H⁻ in a trap, lowest ³S state: a lower bound from the local energy, built term by term

Electrons 1 and 2 move around a fixed nucleus of charge 1. Their distances from it are a and b, and from each other u, and ∇ acts on the coordinates of both. A harmonic trap of frequency 0.04 pulls both towards the nucleus. E is the lowest level with orbital angular momentum 0 whose spatial wave function is antisymmetric in 1 and 2. In atomic units
  H = −∇²/2 + V, with V = −1/a − 1/b + 1/u + a²/1250 + b²/1250.
A large variational calculation gives E ≈ −0.415779 (computed). The task is to prove a lower bound without a basis set.

Use Hylleraas's coordinates s = a + b, t = a − b and u. Let p = ab, and let c = (a² + b² − u²)/(2ab) be the cosine of the angle at the nucleus. So V = 1/u − s/p + s²/2500 + t²/2500, and the configurations are |t| ≤ u ≤ s. The lowest state is unique and has no nodes beyond those that its symmetry forces, so it is χ times a function of s, t and u that is even in t, where χ = st. As ∇²χ = 0, ∇²(χf) = χΔf, where Δf = ∇²f + 2∇χ·∇f/χ. Then
  |∇s|² = 2, |∇t|² = 2, |∇u|² = 2, ∇s·∇t = 0, ∇s·∇u = s(1 − c)/u, ∇t·∇u = t(1 + c)/u, Δs = 4/s + 2s/p, Δt = 4/t − 2t/p, Δu = 8/u.

The local energy of φ = χ exp(−S) is
  W = Hφ/φ = V + ΔS/2 − |∇S|²/2.
For any state ψ of this form, integration by parts gives ⟨ψ|H − W|ψ⟩ = ∫|∇ψ − ψ∇φ/φ|²/2 ≥ 0, so E ≥ inf W (Barta's inequality). Here S must be finite inside the region. It may have cusps, but no kink across a surface, which would add a delta function to W. W is concave in the coefficients of S, so optimizing them is a convex problem with one constraint for each configuration, and only a few constraints are active. Adding a multiple of f to S changes W at the rate Δf/2 − ∇S·∇f. It can raise the best bound by at most its coefficient times the sum of these rates, weighted by the active constraints' Lagrange multipliers. Limits are for ε → 0⁺. Where W diverges, the constraint is that its leading coefficient is not negative, and the rates are those of that coefficient. The rates use the printed coefficients. Multipliers and optimized values are only computed. The multipliers add up to 1, apart from those where W diverges, and negligible ones are left out. “Proved” means that W ≥ the bound, with its denominators cleared, was verified rigorously for all configurations by Bernstein subdivision. Proved bounds are rounded down, and the gaps and their percentages come from the bounds and E as printed.

Start with S = αs + βu + γ(a² + b²), for which
  W = 2α/s + (4β + 1)/u + 6γ − β² + 2γa/s + 2γa/t + 2γb/s − 2γb/t + (α − 1)s/p + s²/2500 + t²/2500 − (α + γa + γb)² − (γa − γb)² − βs(1 − c)(α + γa + γb)/u − βt(1 + c)(γa − γb)/u.
With γ = −0.02, β = −0.01 and α = 1.004, E ≥ −0.5 is proved, which leaves a gap of 0.084 to the computed E.
At the optimum, the active constraints are:
  (1) s = 9, t = 8, u = 8 (in line on the same side of the nucleus): multiplier 0.58
  (2) s = 8.6, t = 0.5, u = 8.6 (in line on opposite sides of the nucleus): multiplier 0.42
  (3) s = 1/ε, t = 0, u = 1/ε (both far away, in line on opposite sides of the nucleus): ε²W → 1/2500 − γ², multiplier 75
Constraint (1) lies on u = t, where
  W = 2α/s + γ(s + t)/s + γ(s − t)/s + (4β + 1)/t + γ(s + t)/t − γ(s − t)/t + 6γ + s²/2500 + t²/2500 + 4(α − 1)s/(s² − t²) − (α + 0.5γ(s + t) + 0.5γ(s − t))² − (β + 0.5γ(s + t) − 0.5γ(s − t))².

Each new term comes from a scan of simple ones, with constants sized from the variational wave function. Every candidate in turn is added, with all the coefficients roughly optimized, and one is picked by how much of the gap it closes, with a penalty for a long Δf. The other candidates shown are sampled afterwards, favouring those that gain, but leaving out any that beat it or nearly tie. Pairs of the candidates shown are tried too, though some may be skipped. A pair is kept only if it looks clearly better than those tried that include the term picked and have no tiny coefficient. The search also tries dropping a term that it added earlier, or changing any constant in it. These tries are reported only when they are adopted.

Round 1. About 90 candidates are tried for a term δf, including these:
  f = st²/(300 + s² + t²), Δf = 12s/(300 + s² + t²) + 4t²/(s(300 + s² + t²)) − 2st²/(p(300 + s² + t²)) − 48st²/(300 + s² + t²)² − 4s³t²/(p(300 + s² + t²)²) + 4st⁴/(p(300 + s² + t²)²) + 16s³t²/(300 + s² + t²)³ + 16st⁴/(300 + s² + t²)³.
  f = ln(100 + a²) + ln(100 + b²), Δf = 6/(100 + a²) + 4a/(s(100 + a²)) + 4a/(t(100 + a²)) − 4a²/(100 + a²)² + 6/(100 + b²) + 4b/(s(100 + b²)) − 4b/(t(100 + b²)) − 4b²/(100 + b²)².
  f = t⁴/s³, Δf = 40t²/s³ + 12t⁴/s⁵ − 14t⁴/(s³p).
  f = ln(50 + s² + t²), Δf = 16(125 + 2s² + 2t²)/(50 + s² + t²)².
  f = t²/(30 + s), Δf = 12/(30 + s) − 4t²/(p(30 + s)) − 4t²/(s(30 + s)²) − 2st²/(p(30 + s)²) + 4t²/(30 + s)³.
With all the coefficients optimized again:
  f | rates at (1), (2), (3) | weighted sum | best δ | bound
  st²/(300 + s² + t²) | −0.29, 0.14, 0 | −0.11 | −0.10 | −0.492
  ln(100 + a²) + ln(100 + b²) | −0.0089, −0.045, 0 | −0.024 | −5.0 | −0.482
  t⁴/s³ | −3.0, 0.0079, 0 | −1.7 | −0.0036 | −0.496
  ln(50 + s² + t²) | −0.037, −0.086, 0 | −0.058 | −2.2 | −0.449
  t²/(30 + s) | −0.51, 0.16, 0 | −0.23 | −0.050 | −0.492
Keep ln(50 + s² + t²), so that S = αs + βu + γ(a² + b²) + δ ln(50 + s² + t²).
With δ = −2.2, γ = −0.005, β = −0.012 and α = 1.02, E ≥ −0.45 is proved, which leaves a gap of 0.034.
At the optimum, the active constraints are:
  (1) s = 10.5, t = 9.1, u = 9.1 (in line on the same side of the nucleus): multiplier 0.47
  (2) s = 5.8, t = 3.1, u = 5.8 (in line on opposite sides of the nucleus): multiplier 0.46
  (3) s = 9, t = 7, u = 9 (in line on opposite sides of the nucleus): multiplier 0.07

Round 2. About 90 candidates are tried for a term ηf, including these:
  f = st²/(300 + s² + t²).
  f = t²u/(3 + s)³, Δf = 4t²(3 + c)/(u(3 + s)³) + 12u/(3 + s)³ − 4t²u/(p(3 + s)³) + 6st²(c − 1)/(u(3 + s)⁴) − 12t²u/(s(3 + s)⁴) − 6st²u/(p(3 + s)⁴) + 24t²u/(3 + s)⁵.
  f = ln(30 + a²) + ln(30 + b²), Δf = 6/(30 + a²) + 4a/(s(30 + a²)) + 4a/(t(30 + a²)) − 4a²/(30 + a²)² + 6/(30 + b²) + 4b/(s(30 + b²)) − 4b/(t(30 + b²)) − 4b²/(30 + b²)².
  f = t²/(10 + u)², Δf = 12/(10 + u)² − 4t²/(p(10 + u)²) − 8t²(3 + c)/(u(10 + u)³) + 12t²/(10 + u)⁴.
  f = t²/u, Δf = −4t²(2 + c)/u³ + 12/u − 4t²/(up).
With all the coefficients optimized again:
  f | rates at (1), (2), (3) | weighted sum | best η | bound
  st²/(300 + s² + t²) | −0.20, 0.071, −0.046 | −0.065 | −0.13 | −0.443
  t²u/(3 + s)³ | 0.016, 0.037, −0.016 | 0.023 | 0.43 | −0.441
  ln(30 + a²) + ln(30 + b²) | 0.0080, 0.040, 0.00068 | 0.022 | 0.66 | −0.442
  t²/(10 + u)² | −0.055, 0.024, 0.016 | −0.014 | −0.66 | −0.443
  t²/u | −2.2, 1.1, 0.71 | −0.48 | −0.078 | −0.438
Keep t²/u, so that S = αs + βu + γ(a² + b²) + δ ln(50 + s² + t²) + ηt²/u.
With η = −0.08, δ = −1.3, γ = 0.003, β = −0.09 and α = 0.857, E ≥ −0.439 is proved, which leaves a gap of 0.023.
At the optimum, the active constraints are:
  (1) s = 10.36, t = 8, u = 8.91 (73° apart as seen from the nucleus): multiplier 0.7
  (2) s = 5.43, t = 4.2, u = 5.2 (126° apart as seen from the nucleus): multiplier 0.3

Round 3. About 90 candidates are tried for a term ζf, including these:
  f = t²/(50 + u²), Δf = 12/(50 + u²) − 4t²/(p(50 + u²)) − 4t²(7 + 2c)/(50 + u²)² + 16t²u²/(50 + u²)³.
  f = u²/(20 + u), Δf = 20/(20 + u) − 16u/(20 + u)² + 4u²/(20 + u)³.
  f = u²/(30 + s)³, Δf = 20/(30 + s)³ − 12s(1 − c)/(30 + s)⁴ − 12u²/(s(30 + s)⁴) − 6su²/(p(30 + s)⁴) + 24u²/(30 + s)⁵.
  f = ln(10 + t²), Δf = 12/(10 + t²) − 4t²/(p(10 + t²)) − 8t²/(10 + t²)².
  f = u/(10 + s)², Δf = 8/(u(10 + s)²) − 4s(1 − c)/(u(10 + s)³) − 8u/(s(10 + s)³) − 4su/(p(10 + s)³) + 12u/(10 + s)⁴.
  f = ln(30 + a²) + ln(30 + b²).
  f = u³/(10 + s)³, Δf = 36u/(10 + s)³ − 18su(1 − c)/(10 + s)⁴ − 12u³/(s(10 + s)⁴) − 6su³/(p(10 + s)⁴) + 24u³/(10 + s)⁵.
With all the coefficients optimized again:
  f | rates at (1), (2) | weighted sum | best ζ | bound
  t²/(50 + u²) | −0.0049, −0.019 | −0.0091 | −0.12 | −0.4374
  u²/(20 + u) | 0.093, −0.056 | 0.048 | 0.14 | −0.4347
  u²/(30 + s)³ | 0.000086, −0.000090 | 0.000033 | 200 | −0.4338
  ln(10 + t²) | −0.027, −0.16 | −0.067 | −0.050 | −0.4357
  u/(10 + s)² | 0.00116, −0.00384 | −0.00034 | −3.8 | −0.4378
  ln(30 + a²) + ln(30 + b²) | −0.019, 0.091 | 0.014 | 0.61 | −0.4312
  u³/(10 + s)³ | 0.013, −0.0090 | 0.0064 | 0.96 | −0.4339
Keep ln(30 + a²) + ln(30 + b²), so that S = αs + βu + γ(a² + b²) + δ ln(50 + s² + t²) + ηt²/u + ζ(ln(30 + a²) + ln(30 + b²)).
With ζ = 0.6, η = −0.023, δ = −2.4, γ = −0.004, β = −0.04 and α = 0.9544, E ≥ −0.4316 is proved, which leaves a gap of 0.016.
At the optimum, the active constraints are:
  (1) s = 11.5, t = 7.5, u = 8.9 (67° apart as seen from the nucleus): multiplier 0.46
  (2) s = 6.71, t = 5.59, u = 6.21 (94° apart as seen from the nucleus): multiplier 0.4
  (3) s = 5.4, t = 2.8, u = 5.4 (in line on opposite sides of the nucleus): multiplier 0.14

Round 4. About 80 candidates are tried for a term κf, including these:
  f = u²/(10 + u), Δf = 20/(10 + u) − 16u/(10 + u)² + 4u²/(10 + u)³.
  f = u/(10 + s)².
  f = t⁴/s², Δf = 40t²/s² + 4t⁴/s⁴ − 12t⁴/(s²p).
  f = t⁴/s³.
  f = u²/(30 + s)³.
  f = ln(3 + s − u), Δf = 4/(s(3 + s − u)) − 8/(u(3 + s − u)) + 2s/(p(3 + s − u)) − 4/(3 + s − u)² + 2s(1 − c)/(u(3 + s − u)²).
  f = su, Δf = 2s(5 − c)/u + 4u/s + 2su/p.
With all the coefficients optimized again:
  f | rates at (1), (2), (3) | weighted sum | best κ | bound
  u²/(10 + u) | 0.14, 0.070, −0.30 | 0.050 | 0.18 | −0.4263
  u/(10 + s)² | 0.0017, −0.0020, −0.0032 | −0.00047 | −1.8 | −0.4307
  t⁴/s² | 13, −6.0, 5.2 | 4.3 | no gain (meaning under about 1% of what is left to gain)
  t⁴/s³ | 1.4, −0.85, 1.0 | 0.44 | 0.0010 | −0.4309
  u²/(30 + s)³ | 0.00012, −0.000018, −0.00014 | 0.000028 | 26 | −0.4308
  ln(3 + s − u) | −0.194, 0.147, 0.214 | −0.00048 | no gain
  su | −3.9, 6.3, −1.2 | 0.56 | 0.00046 | −0.4309
Keep u²/(10 + u), so that S = αs + βu + γ(a² + b²) + δ ln(50 + s² + t²) + ηt²/u + ζ(ln(30 + a²) + ln(30 + b²)) + κu²/(10 + u).
With κ = 0.18, ζ = 0.6, η = −0.045, δ = −2, γ = −0.005, β = −0.18 and α = 0.911, E ≥ −0.4268 is proved, which leaves a gap of 0.011.

So far, S = 0.911s − 0.18u − 0.005(a² + b²) − 2 ln(50 + s² + t²) − 0.045t²/u + 0.6(ln(30 + a²) + ln(30 + b²)) + 0.18u²/(10 + u)
gives E ≥ −0.4268. The gap is 13% of the first one. Optimized, all the terms give −0.4263, and leaving out one that was added earlier would give:
  without ln(50 + s² + t²): −0.457
  without t²/u: −0.440
  without ln(30 + a²) + ln(30 + b²): −0.4348

The search went further. Those steps are left out, as each gained little or was not proved, but they did lead to a better bound. The best one proved is E ≥ −0.4241, which leaves a gap of 0.0083, and comes from
  S = 1.0115s − 0.1739u − 0.0045(a² + b²) − 2.48 ln(50 + s² + t²) − 0.048t²/u + 0.4(ln(30 + a²) + ln(30 + b²)) + 0.13u²/(10 + u) + 0.02u²/s + 0.07t²/(s + u).